An exotic atom with one p̄, three K⁻ and two μ⁻ around a charge 8

One p̄, three K⁻ and two μ⁻, with masses rounded to 9, 14/3 and 1, move in the continuum around a fixed point charge, with Coulomb forces alone: H = Σ (pᵢ²/(2mᵢ) − 8/rᵢ) + Σ 1/rᵢⱼ. The K⁻ are bosons. The μ⁻ are spin-½ fermions. Bound the lowest energy E.

Final and intermediate bounds are rounded outwards (lower ones down, upper ones up). Gaps come from the printed bounds.

1. No repulsion. The 1s orbitals have exponents 72, 112/3 and 8 and energies −288, −448/3 and −32, so E ≥ −288 − 3·(448/3) − 2·32 = −800.

2. Pair projections. By Cauchy–Schwarz, 1/rᵢⱼ is at least 1/⟨rᵢⱼ⟩ times the projector on both being in 1s. For 1s exponents a and b, ⟨r⟩ = 3/(2a) + 3/(2b) − (3a² + 7ab + 3b²)/(2(a + b)³). With lengths in units of 1/8:
p̄K⁻: ⟨r⟩ = 3/18 + 3/(28/3) − (3·9² + 7·9·(14/3) + 3·(14/3)²)/(2·(41/3)³) ≤ 0.3702, and 8/0.3702 ≥ 21.60
p̄μ⁻: ⟨r⟩ = 3/18 + 3/2 − (3·9² + 7·9 + 3·1²)/(2·10³) ≤ 1.513, and 8/1.513 ≥ 5.28
K⁻K⁻: ⟨r⟩ = 35/(16·(14/3)) ≤ 0.4688, and 8/0.4688 ≥ 17.06
K⁻μ⁻: ⟨r⟩ = 3/(28/3) + 3/2 − (3·(14/3)² + 7·(14/3) + 3·1²)/(2·(17/3)³) ≤ 1.544, and 8/1.544 ≥ 5.18
μ⁻μ⁻: ⟨r⟩ = 35/16 ≤ 2.188, and 8/2.188 ≥ 3.65
Leaving 1s costs at least 216 for p̄, 112 for K⁻ and 24 for μ⁻. The projectors commute, so it's enough to list the extra energy by how many of each species stay in 1s:
(1, 3, 2): 3·21.60 + 2·5.28 + 3·17.06 + 6·5.18 + 3.65 = 161.27
(1, 3, 1): 24 + 3·21.60 + 5.28 + 3·17.06 + 3·5.18 = 160.8
(1, 3, 0): 2·24 + 3·21.60 + 3·17.06 = 163.98
(1, 2, 2): 112 + 2·21.60 + 2·5.28 + 17.06 + 4·5.18 + 3.65 = 207.19
(1, 2, 1): 112 + 24 + 2·21.60 + 5.28 + 17.06 + 2·5.18 = 211.9
(1, 2, 0): 112 + 2·24 + 2·21.60 + 17.06 = 220.26
(0, 3, 2): 216 + 3·17.06 + 6·5.18 + 3.65 = 301.91
In all other cases the excitations alone cost more than the first row. The least is at (1, 3, 1), so E ≥ −800 + 160.8 = −639.2.

3. A trial state. The orbital e^(−ar) has ⟨p²⟩ = a² and ⟨1/r⟩ = a, and repels e^(−br) by ab(a² + 3ab + b²)/(a + b)³. Use e^(−70r) for p̄, e^(−31r) for K⁻ and e^(−4r) for μ⁻, with opposite spins for the two μ⁻.
p̄: 70²/18 − 8·70 ≤ −287.7
K⁻: 31²/(28/3) − 8·31 ≤ −145.0
μ⁻: 4²/2 − 8·4 = −24
p̄K⁻: ⟨1/r⟩ = 70·31·(70² + 3·70·31 + 31²)/101³ ≤ 26.06
p̄μ⁻: ⟨1/r⟩ = 70·4·(70² + 3·70·4 + 4²)/74³ ≤ 3.98
K⁻K⁻: ⟨1/r⟩ = 5·31/8 ≤ 19.38
K⁻μ⁻: ⟨1/r⟩ = 31·4·(31² + 3·31·4 + 4²)/35³ ≤ 3.91
μ⁻μ⁻: ⟨1/r⟩ = 5·4/8 = 2.5
E ≤ −287.7 − 3·145.0 − 2·24 + 3·26.06 + 2·3.98 + 3·19.38 + 6·3.91 + 2.5 ≤ −600.4.

Result: −639.2 ≤ E ≤ −600.4. The gap is 19.4% of the trial energy's rise above step 1, 199.6. The trial orbitals correspond to charges of about 7.78 for p̄, 6.64 for K⁻ and 4.00 for μ⁻. Step 2 is limited by the escape of one μ⁻ from 1s, which saves 0.47 against (1, 3, 2).

Second case. One p̄, three K⁻ and two μ⁻, with masses rounded to 9, 14/3 and 1, move in the continuum around a fixed point charge, with Coulomb forces alone: H = Σ (pᵢ²/(2mᵢ) − 10/rᵢ) + Σ 1/rᵢⱼ.

1. No repulsion. The 1s orbitals have exponents 90, 140/3 and 10 and energies −450, −700/3 and −50, so E ≥ −450 − 3·(700/3) − 2·50 = −1250.

2. Pair projections. With lengths in units of 1/10:
p̄K⁻: ⟨r⟩ = 3/18 + 3/(28/3) − (3·9² + 7·9·(14/3) + 3·(14/3)²)/(2·(41/3)³) ≤ 0.3702, and 10/0.3702 ≥ 27.01
p̄μ⁻: ⟨r⟩ = 3/18 + 3/2 − (3·9² + 7·9 + 3·1²)/(2·10³) ≤ 1.513, and 10/1.513 ≥ 6.60
K⁻K⁻: ⟨r⟩ = 35/(16·(14/3)) ≤ 0.4688, and 10/0.4688 ≥ 21.33
K⁻μ⁻: ⟨r⟩ = 3/(28/3) + 3/2 − (3·(14/3)² + 7·(14/3) + 3·1²)/(2·(17/3)³) ≤ 1.544, and 10/1.544 ≥ 6.47
μ⁻μ⁻: ⟨r⟩ = 35/16 ≤ 2.188, and 10/2.188 ≥ 4.57
Leaving 1s costs at least 337.5 for p̄, 175 for K⁻ and 37.5 for μ⁻.
(1, 3, 2): 3·27.01 + 2·6.60 + 3·21.33 + 6·6.47 + 4.57 = 201.61
(1, 3, 1): 37.5 + 3·27.01 + 6.60 + 3·21.33 + 3·6.47 = 208.53
(1, 3, 0): 2·37.5 + 3·27.01 + 3·21.33 = 220.02
(1, 2, 2): 175 + 2·27.01 + 2·6.60 + 21.33 + 4·6.47 + 4.57 = 294
(0, 3, 2): 337.5 + 3·21.33 + 6·6.47 + 4.57 = 444.88
In all other cases the excitations alone cost more than the first row. The least is at (1, 3, 2), so E ≥ −1250 + 201.61 ≥ −1048.4.

3. A trial state. Use e^(−87r) for p̄, e^(−40r) for K⁻ and e^(−6r) for μ⁻, with opposite spins for the two μ⁻.
p̄: 87²/18 − 10·87 = −449.5
K⁻: 40²/(28/3) − 10·40 ≤ −228.5
μ⁻: 6²/2 − 10·6 = −42
p̄K⁻: ⟨1/r⟩ = 87·40·(87² + 3·87·40 + 40²)/127³ ≤ 33.32
p̄μ⁻: ⟨1/r⟩ = 87·6·(87² + 3·87·6 + 6²)/93³ ≤ 5.96
K⁻K⁻: ⟨1/r⟩ = 5·40/8 = 25
K⁻μ⁻: ⟨1/r⟩ = 40·6·(40² + 3·40·6 + 6²)/46³ ≤ 5.81
μ⁻μ⁻: ⟨1/r⟩ = 5·6/8 = 3.75
E ≤ −449.5 − 3·228.5 − 2·42 + 3·33.32 + 2·5.96 + 3·25 + 6·5.81 + 3.75 ≤ −993.5.

Result: −1048.4 ≤ E ≤ −993.5. The gap is 21.4% of the trial energy's rise above step 1, 256.5. The trial orbitals correspond to charges of about 9.67 for p̄, 8.57 for K⁻ and 6.00 for μ⁻.

Third case. One p̄, three K⁻ and two μ⁻, with masses rounded to 9, 14/3 and 1, move in the continuum around a fixed point charge, with Coulomb forces alone: H = Σ (pᵢ²/(2mᵢ) − 20/rᵢ) + Σ 1/rᵢⱼ.

1. No repulsion. The 1s orbitals have exponents 180, 280/3 and 20 and energies −1800, −2800/3 and −200, so E ≥ −1800 − 3·(2800/3) − 2·200 = −5000.

2. Pair projections. With lengths in units of 1/20:
p̄K⁻: ⟨r⟩ = 3/18 + 3/(28/3) − (3·9² + 7·9·(14/3) + 3·(14/3)²)/(2·(41/3)³) ≤ 0.3702, and 20/0.3702 ≥ 54.02
p̄μ⁻: ⟨r⟩ = 3/18 + 3/2 − (3·9² + 7·9 + 3·1²)/(2·10³) ≤ 1.513, and 20/1.513 ≥ 13.21
K⁻K⁻: ⟨r⟩ = 35/(16·(14/3)) ≤ 0.4688, and 20/0.4688 ≥ 42.66
K⁻μ⁻: ⟨r⟩ = 3/(28/3) + 3/2 − (3·(14/3)² + 7·(14/3) + 3·1²)/(2·(17/3)³) ≤ 1.544, and 20/1.544 ≥ 12.95
μ⁻μ⁻: ⟨r⟩ = 35/16 ≤ 2.188, and 20/2.188 ≥ 9.14
Leaving 1s costs at least 1350 for p̄, 700 for K⁻ and 150 for μ⁻.
(1, 3, 2): 3·54.02 + 2·13.21 + 3·42.66 + 6·12.95 + 9.14 = 403.3
(1, 3, 1): 150 + 3·54.02 + 13.21 + 3·42.66 + 3·12.95 = 492.1
(1, 3, 0): 2·150 + 3·54.02 + 3·42.66 = 590.04
(1, 2, 2): 700 + 2·54.02 + 2·13.21 + 42.66 + 4·12.95 + 9.14 = 938.06
(0, 3, 2): 1350 + 3·42.66 + 6·12.95 + 9.14 = 1564.82
In all other cases the excitations alone cost more than the first row. The least is at (1, 3, 2), so E ≥ −5000 + 403.3 = −4596.7.

3. A trial state. Use e^(−177r) for p̄, e^(−88r) for K⁻ and e^(−16r) for μ⁻, with opposite spins for the two μ⁻.
p̄: 177²/18 − 20·177 = −1799.5
K⁻: 88²/(28/3) − 20·88 ≤ −930.2
μ⁻: 16²/2 − 20·16 = −192
p̄K⁻: ⟨1/r⟩ = 177·88·(177² + 3·177·88 + 88²)/265³ ≤ 71.82
p̄μ⁻: ⟨1/r⟩ = 177·16·(177² + 3·177·16 + 16²)/193³ ≤ 15.79
K⁻K⁻: ⟨1/r⟩ = 5·88/8 = 55
K⁻μ⁻: ⟨1/r⟩ = 88·16·(88² + 3·88·16 + 16²)/104³ ≤ 15.31
μ⁻μ⁻: ⟨1/r⟩ = 5·16/8 = 10
E ≤ −1799.5 − 3·930.2 − 2·192 + 3·71.82 + 2·15.79 + 3·55 + 6·15.31 + 10 = −4460.2.

Result: −4596.7 ≤ E ≤ −4460.2. The gap is 25.3% of the trial energy's rise above step 1, 539.8. The trial orbitals correspond to charges of about 19.7 for p̄, 18.9 for K⁻ and 16.0 for μ⁻.